Local-energy lower bounds in the S sector of charges −1, −1, +4 with masses 4, 1, 12

Particles 1, 2 and 3 have charges −1, −1, +4 and masses 4, 1, 12, and move in continuous space. With ħ = 1,
H = p₁²/8 + p₂²/2 + p₃²/24 − 4/r₁ − 4/r₂ + 1/r₁₂,
where r₁ and r₂ are measured from particle 3 and p₃ = −p₁ − p₂.
The S sector has L = 0 and even parity. Its continuum starts at E∞ = −24, the 1s energy of the pair (1, 3), whose reduced mass is 3. Bound the bottom E₁ of its spectrum from below without knowing any higher level, with gaps relative to the binding energy B = E∞ − E₁.

Bounds and the final range are rounded outwards (lower ends down, upper ends up). Gaps come from the printed numbers.

Barta's inequality. Take φ = exp(−S), which needn't be normalizable. Writing ψ = φf gives ⟨H⟩ = ∫ |φ|² Σᵢ|∇ᵢf|²/(2mᵢ) + ⟨Hφ/φ⟩, so E₁ is at least the infimum of the local energy Hφ/φ = V + Σᵢ(ΔᵢS − |∇ᵢS|²)/(2mᵢ). The poles of the potential V cancel if S's slope in each distance is exactly that pair's reduced mass times its attraction, here 3 × 4, (12/13) × 4 and −0.8 × 1. That gives S₀ = 12r₁ + (48/13)r₂ − 0.8r₁₂ and, with θᵢ the angle at particle i,
Hφ/φ = −2066/65 + 2.4 cos θ₁ + (192/65) cos θ₂ − (48/13) cos θ₃.
This is least on a straight line, since a stationary triangle would need all three cosines' coefficients to share a strict sign. With particle 1, 2 or 3 in the middle it is −454/13, −2342/65 or −1478/65, so E₁ ≥ −2342/65. Dropping the repulsion and p₃² gives −40, which is worse. From above, 140 Hylleraas terms give E₁ ≤ −28.3914, which sets the scale B ≈ 4.391.

Cubic corrections. Take S = S₀ + P/(ℓ² + r₁² + r₂²) with ℓ = 0.5, where the cubic P leaves those slopes unchanged wherever two particles meet. Hφ/φ is concave in P, so the best P solves a convex problem. Its terms were dropped one at a time, always the one least missed on a sample of triangles. The table admits them in the reverse order, and gives the best bound so far:
term added | E₁ ≥ | gap/B
r₁₂² | −2342/65 | 1.7
r₁³ | −35.57 | 1.6
r₂³ | −32.15 | 0.86
r₂(r₁² − r₁₂²) | −30.88 | 0.57
r₁₂³ | −30.81 | 0.55
r₁(r₂² − r₁₂²) | −30.79 | 0.55
[r₁r₂(r₁ + r₂ − r₁₂) + r₁₂(r₁² + r₂²)/2] | −30.14 | 0.40
r₁² | −30.04 | 0.38
r₂² | −30.03 | 0.37
r₁₂(r₁² − r₂²) | −30.02 | 0.37
With all the terms, ℓ = 0.06 gives −30.81, ℓ = 0.2 gives −30.17 and ℓ = 1 gives −30.37.

Certificates. Clearing denominators turns Hφ/φ − E into a polynomial of degree 11, and its Bernstein coefficients are checked to be nonnegative on boxes of size and shape that cover all triangles, however large. With P's coefficients rounded, which can cost a little,
P = 0.57r₁₂² − 2.5r₁³ − 1.5r₂³ proves E₁ ≥ −32.19;
P = 0.44r₁₂² − 1.7r₁³ − 0.78r₂³ − 0.57r₂(r₁² − r₁₂²) proves E₁ ≥ −30.94;
P = 0.43r₁₂² − 2.56r₁³ − 1.47r₂³ − 0.755r₁₂³ − 0.759r₁(r₂² − r₁₂²) − 1.37r₂(r₁² − r₁₂²) + 1.39[r₁r₂(r₁ + r₂ − r₁₂) + r₁₂(r₁² + r₂²)/2] proves E₁ ≥ −30.15. On a few triangles, the local energy of S₀ compares as follows with that for the last P, whose three parts use the unrounded slopes:
r₁, r₂, r₁₂ | Hφ/φ for S₀ | S's three slopes | V | terms linear in S | quadratic term | Hφ/φ
0.2, 0.4, 0.4 | −29.5 | 11.5, 2.89, 0.465 | −27.5 | 26.9 | −28.8 | −29.4
0.2, 1, 0.8 | −34.9 | 12.0, 2.01, 0.842 | −22.75 | 23.34 | −27.74 | −27.15
0.2, 1, 1.2 | −22.7 | 11.9, 2.22, 0.648 | −23.2 | 22.2 | −27.7 | −28.7
0.4, 0.2, 0.2 | −36.0 | 10.0, 3.78, −0.0439 | −25.0 | 28.9 | −27.7 | −23.8
0.4, 0.6, 0.8 | −26.6 | 10.7, 2.96, 0.586 | −15.4 | 13.0 | −26.1 | −28.5
0.4, 2, 2 | −29.0 | 12.0, 2.07, 0.700 | −11.5 | 11.3 | −28.3 | −28.5
0.8, 1, 0.2 | −34.9 | 10.7, 3.17, −0.324 | −4.0 | 6.0 | −27.3 | −25.3
1, 0.4, 0.8 | −32.9 | 9.08, 4.36, 0.320 | −12.8 | 15.2 | −26.5 | −24.1

What holds the cubic bound down at ℓ = 0.5. The dual optimum (uncertified) is a distribution over the triangles where Hφ/φ is least. Each row merges nearby triangles and shows the heaviest:
weight | r₁, r₂, r₁₂
53% | 0.182, 0.443, 0.546
26% | 0.023, 0.303, 0.280 (flat)
12% | infinitely large, as 1.00 : 0.65 : 0.35 (flat)
9% | 0.156, ≈ 0, 0.156 (flat)
< 1% | all others

Higher degrees. Take S = S₀ + P/(ℓ² + r₁² + r₂²)ⁿ, with P of degree 2n + 1 and ℓ from a coarse scan:
n | coefficients | ℓ | E₁ ≥ | gap/B | seconds
1 | 10 | 0.5 | −30.02 | 0.37 | 1
2 | 40 | 0.2 | −28.556 | 0.037 | 6
3 | 98 | 0.2 | −28.4182 | 0.0061 | 40
So −28.4182 ≤ E₁ ≤ −28.3914. The binding energy lies between 4.3914 and 4.4182.